Bounds on the spin states of an octahedral d⁴ complex

The cluster has seven orbitals and eight electrons, with model parameters in eV:
- ion A: orbitals xz, yz, xy, z² and x²−y² at ε = −18.4, with z² and x²−y² raised by 1; U = 8, J = 0.8
- ligand L: orbitals z² and x²−y² at ε = 0; no interaction
Each atom has Σ εᵢnᵢ + U Σ nᵢ↑nᵢ↓, plus Kanamori's (U − 5J/2)nᵢnⱼ − 2J Sᵢ·Sⱼ + J(c†ᵢ↑c†ᵢ↓cⱼ↓cⱼ↑ + h.c.) for each pair of its orbitals. The hopping −t Σσ (c†ᵢσ cⱼσ + h.c.) has t = 2.04 for A(z²)–L(z²) and A(x²−y²)–L(x²−y²). Ligand orbitals are named after the d orbitals whose symmetry they share.

E(S) is this finite model's lowest energy with total spin S, measured from −39 eV, the rounded minimum without hopping. Which spin is lowest, and how much of the Hilbert space does a proof need?

Bounds are rounded outwards (lower ones down, upper ones up, after a tiny safety margin that can shift even round values). Differences and percentages come from the printed numbers.

Write n(s) for an atom with n electrons and spin s. The atomic multiplets used below are
- A: 4(2) at −39; 4(1) at −36.4, −34.8 and −32.8; 4(0) at −34.8, −33.2 and −31.2; 5(5/2) at −34; 5(3/2) at −30.481, −30, −28.4 and −27.919; 5(1/2) at −28.081 and −25.519
- L: 0 for any filling

Sort the states of spin S into classes by the multiplet on each atom. If a state's parts have lengths xₖ, then ⟨H⟩ ≥ Σ fₖxₖ² − 2Σ τₖₗxₖxₗ, where fₖ is class k's atomic energy and τₖₗ, for l < k, is the norm of the hopping between two classes. So this comparison matrix's lowest eigenvalue bounds E(S) from below. H also conserves the parity of the electron count in each of {A(z²), L(z²)}, {A(x²−y²), L(x²−y²)}, A(xz), A(yz) and A(xy), so each parity sector can have its own matrix, and E(S) is at least the least of their bounds. Numerically a lowest state lies in (even, even, odd, even, odd) for S = 0, (even, even, even, odd, odd) for S = 1 and (even, odd, odd, odd, odd) for S = 2. There the matrix has 11 classes for S = 0, 16 classes for S = 1 and eight classes for S = 2, of which the table lists the main ones.

class | A L | f | τ to earlier rows, S = 0 | τ to earlier rows, S = 1 | τ to earlier rows, S = 2 | x² at the bound, S = 2 | true weight
1 | 4(2) 4(0) | 0 | no such state | no such state | – | 0.809 | 0.820
2 | 4(1) 4(0) | 2.6 | no such state | – | no such state | – | –
3 | 4(0) 4(0) | 4.2 | – | no such state | no such state | – | –
4 | 4(1) 4(0) | 4.2 | no such state | – | no such state | – | –
5 | 5(5/2) 3(1/2) | 5 | no such state | no such state | 2.23 to 1 | 0.117 | 0.115
6 | 4(0) 4(0) | 5.8 | – | no such state | no such state | – | –
7 | 4(1) 4(0) | 6.2 | no such state | – | no such state | – | –
8 | 4(0) 4(0) | 7.8 | – | no such state | no such state | – | –
9 | 5(3/2) 3(1/2) | 8.519 | no such state | 3.22 to 2, 0.780 to 4, 0.313 to 7 | no such state | – | –
10 | 5(3/2) 3(1/2) | 9 | no such state | no such state | 2.33 to 1 | 0.051 | 0.047
11 | 5(3/2) 3(1/2) | 10.6 | no such state | no such state | 1.44 to 1 | 0.015 | 0.013
12 | 5(1/2) 3(1/2) | 10.919 | 3.95 to 3, 0.955 to 6, 0.383 to 8 | 2.28 to 2, 0.551 to 4, 0.221 to 7 | no such state | – | –
13 | 5(3/2) 3(1/2) | 11.081 | no such state | 0.299 to 2, 2.22 to 4, 2.46 to 7 | no such state | – | –
14 | 5(1/2) 3(1/2) | 13.481 | 0.366 to 3, 2.72 to 6, 3.02 to 8 | 0.211 to 2, 1.57 to 4, 1.74 to 7 | no such state | – | –
the rest | … | … | … | … | … | 0.008 | 0.005

With their entries unrounded, the whole matrices' lowest eigenvalues are at least 2.001, 0.330 and −1.631. Next, keep all states below a cut in f. Alone they give an upper bound. Keeping their coupling to the rest, whose own block is replaced by floors from its comparison matrix, gives a lower bound. For S = 2 the cuts keep 2, 5, 7, 35 and 55 of 140 states. The last row is a verified diagonalization, and the others took 2.0 s in all.

method | E(0) | E(1) | E(2)
classes by charge alone | ≥ 1.887 | ≥ 0.223 | ≥ −2.001
classes by multiplet | ≥ 1.937 | ≥ 0.135 | ≥ −1.633
classes by multiplet and parity | ≥ 2.001 | ≥ 0.330 | ≥ −1.631
cut at 1 eV | ≥ 2.001 | ≥ 0.330 | [−1.631, 0.001]
cut at 3 eV | ≥ 2.001 | [0.330, 2.601] | [−1.631, 0.001]
cut at 6 eV | [2.001, 4.201] | [0.330, 2.601] | [−1.631, −0.853]
cut at 10 eV | [2.001, 4.201] | [0.330, 1.181] | [−1.631, −1.315]
cut at 16 eV | [2.001, 2.353] | [0.402, 0.728] | [−1.586, −1.462]
all states | [2.1345, 2.1346] | [0.5021, 0.5022] | [−1.5763, −1.5762]

For S = 2 the multiplet bound in the sector shown misses the last row's upper end by 0.0548 eV, or 3.5% of |E(2)|, which measures the gain from hopping. Making the true state's couplings between classes all negative changes nothing, so the slack comes from its parts not attaining the norms and floors. Finer classes needn't help: for S = 1, splitting the charge classes by multiplet lowers the bound. The ground state is a quintet, as the same diagonalization puts the spins not shown at or above 4.74 eV, and the triplet is 2078.3 to 2078.5 meV higher. Given its upper bound, the rows down to classes by charge alone already exclude the other spins shown.

With every hopping scaled, the bound by multiplet and parity and a numerical eigenvector give these brackets.

factor | E(0) | E(1) | E(2) | width/|E(2)|
0.25 | [4.0544, 4.0556] | [2.4506, 2.4520] | [−0.11141, −0.11109] | 0.29%
0.5 | [3.623, 3.638] | [2.007, 2.025] | [−0.4363, −0.4316] | 1.1%
1.5 | [−0.370, 0.002] | [−2.139, −1.643] | [−3.384, −3.190] | 6.1%
2 | [−3.206, −2.545] | [−5.109, −4.196] | [−5.540, −5.114] | 8.3%